A correlation in the Ashkin–Teller model on the square–octagon lattice

The infinite square–octagon lattice has sites A, B, C and D in each cell (x,y). The bonds are A–B, A–C, A–D(0,−1), B–C(−1,0), B–D, C–D and their translates, where a bare letter means cell 0. Each site has an arrow at 0, 1, 2 or 3 right angles. δᵢⱼ is 1 for parallel arrows, oᵢⱼ is 1 for opposite ones, and both are otherwise 0. The Boltzmann weight has a factor (1/3)^δᵢⱼ · (4/3)^oᵢⱼ for each bond. Bound ⟨oᵢⱼ⟩ on sites A and B, averaged over the lattice's symmetries, in any periodic Gibbs state.

Bounds are rounded outwards (lower ones down, upper ones up), and the gaps between them come from the printed numbers.

Averaging over lattice symmetries and rotations and reflections of all the spins together keeps a state Gibbs. In a Gibbs state any finite set of free sites has Boltzmann probabilities given its boundary (the Dobrushin–Lanford–Ruelle equations), but the boundary's distribution is unknown. So any quantity's average lies between its least and greatest conditional mean, and terms that average to zero by symmetry may be added to it first. The tables give these conditional means, with one boundary state for each distinct row of means, and in each ⟨X⟩ is the wanted average.

Let site 0 = A be free, with the boundary 1 = B, 2 = C, 3 = D(0,−1). Take X = (o₀₁ + o₀₂)/2.
boundary | odds 0:1:2:3 | X
000 | 1:27:64:27 | 64/119
001 | 1:3:16:12 | 1/2
002 | 4:27:16:27 | 8/37
010 | 1:3:16:12 | 7/16
012 | 4:3:4:12 | 8/23
020 | 4:27:16:27 | 5/37
021 | 4:3:4:12 | 4/23
X is least at 020, so ⟨X⟩ ≥ 5/37. X is greatest at 000, so ⟨X⟩ ≤ 64/119.

Let sites 0 = A and 1 = B be free, with the boundary 2 = C, 3 = D(0,−1), 4 = C(−1,0), 5 = D. Take X = o₀₁, Y = (o₀₂ + o₁₅)/2 and V = o₂₅. By symmetry ⟨Y⟩ = ⟨V⟩.
boundary | X | Y | V | X + (1/10)(Y − V)
0000 | 0.256 | 0.391 | 0 | 0.295
0001 | 52/179 | 376/895 | 0 | 0.333
0002 | 46/125 | 83/250 | 1 | 0.301
0010 | 52/179 | 332/895 | 0 | 0.328
0011 | 0.363 | 0.456 | 0 | 0.409
0012 | 44/103 | 247/515 | 1 | 0.375
0013 | 60/167 | 248/835 | 0 | 0.389
0020 | 46/125 | 37/125 | 0 | 0.398
0021 | 44/103 | 224/515 | 0 | 0.471
0022 | 838/1853 | 56/109 | 1 | 0.404
0101 | 8/31 | 23/62 | 0 | 0.295
0102 | 4/11 | 212/715 | 1 | 2097/7150
0103 | 4/11 | 2/5 | 0 | 0.404
0112 | 4/11 | 128/275 | 1 | 0.310
0113 | 4/11 | 202/715 | 0 | 0.392
0120 | 4/11 | 194/715 | 0 | 0.391
0123 | 68/151 | 64/151 | 0 | 0.493
0130 | 4/11 | 92/275 | 0 | 0.397
0131 | 4/11 | 184/715 | 0 | 0.389
0132 | 68/151 | 64/151 | 1 | 0.393
0202 | 388/917 | 148/917 | 1 | 0.339
0213 | 48/157 | 23/157 | 0 | 0.320
0220 | 388/917 | 148/917 | 0 | 0.439
X + (1/10)(Y − V) is least at 0102, so ⟨X⟩ ≥ 2097/7150. X is greatest at 0022, so ⟨X⟩ ≤ 838/1853.

Let sites 0 = A, 1 = B and 2 = C be free, with the boundary 3 = D(0,−1), 4 = C(−1,0), 5 = D, 6 = B(1,0). Take X = (o₀₁ + o₀₂)/2, Y = o₀₅ and V = o₁₂. By symmetry ⟨Y⟩ = ⟨V⟩.
boundary | X | Y | V | X + (3/10)(Y − V) | X + (1/8)(Y − V)
0000 | 0.323 | 0.240 | 0.148 | 0.351 | 0.335
0001 | 0.325 | 0.257 | 0.173 | 0.350 | 0.336
0002 | 0.342 | 0.311 | 0.230 | 0.366 | 0.352
0010 | 0.345 | 0.203 | 104/709 | 0.362 | 0.352
0011 | 0.3615 | 0.1796 | 0.1656 | 0.366 | 0.363
0012 | 0.366 | 0.190 | 0.217 | 0.358 | 0.363
0013 | 0.33112 | 0.24588 | 0.22681 | 0.337 | 0.334
0020 | 0.372 | 0.098 | 0.242 | 0.329 | 0.354
0021 | 0.3885 | 0.0754 | 0.2032 | 0.350 | 0.373
0022 | 0.396 | 0.068 | 0.202 | 0.356 | 0.379
0101 | 0.3452 | 0.2713 | 104/709 | 0.383 | 0.361
0102 | 0.35096 | 0.33111 | 0.22299 | 0.383 | 0.364
0103 | 0.3134 | 0.2800 | 0.2336 | 0.3273 | 0.319
0111 | 0.3907 | 0.1565 | 0.1352 | 0.397 | 0.393
0112 | 0.4026 | 0.1646 | 0.1518 | 0.406 | 0.404
0113 | 0.3558 | 0.2163 | 0.2196 | 0.355 | 0.355
0121 | 0.4257 | 0.0570 | 26/211 | 0.406 | 0.417
0122 | 0.4256 | 0.0519 | 0.1399 | 0.399 | 0.415
0123 | 0.401 | 0.059 | 0.195 | 0.360 | 0.384
0131 | 0.3445756 | 0.2899349 | 0.2505427 | 0.356 | 0.349
0132 | 0.380 | 0.226 | 0.208 | 0.385 | 0.382
0202 | 0.372 | 0.392 | 0.242 | 0.417 | 0.391
0212 | 0.42568 | 0.17094 | 26/211 | 0.440 | 0.43164
0222 | 0.4386 | 0.0466 | 0.1154 | 0.418 | 0.430
X + (3/10)(Y − V) is least at 0103, so ⟨X⟩ ≥ 0.3273. X + (1/8)(Y − V) is greatest at 0212, so ⟨X⟩ ≤ 0.4317.

Using every such identity gives a linear program for the boundary states' probabilities. Each row below adds one set of free sites, which replaces any that it contains. Gaps are relative to |⟨oᵢⱼ⟩ − 1/4|, the distance from random states, which is 0.126 at the last row's midpoint.
region added | unknowns | ⟨oᵢⱼ⟩ ≥ | ⟨oᵢⱼ⟩ ≤ | gap | time
each single site | 7 | 0.135 | 0.538 | 320% | <0.01 s
A, B | 24 | 0.308 | 0.450 | 113% | <0.01 s
D(0,−1), A | 42 | 0.308 | 0.450 | 113% | 0.01 s
A, B, C | 42 | 0.347 | 0.417 | 56% | 0.02 s
B(0,−1), D(0,−1), A | 160 | 0.352 | 0.404 | 41% | 0.2 s
A, B, C, D | 149 | 0.352 | 0.404 | 41% | 0.2 s
A, B, C, D, A(0,1) | 76 | 0.362 | 0.390 | 22% | 1 s

In row 6, the range is [0.346, 0.429] from one region and its own symmetries alone, the same with identities between single sites and [0.351, 0.404] with those between pairs. The largest shifts, in total variation, that each neighbour alone can cause in a site's distribution sum to as much as 3×9/23 ≈ 1.17, so Dobrushin's criterion does not apply. With the weight (1/3)^(δᵢⱼ) changed to w^(δᵢⱼ), row 6 gives [0.359, 0.452] at w = 1/8, [0.358, 0.435] at w = 1/5, [0.341, 0.371] at w = 1/2 and [0.330, 0.344] at w = 2/3.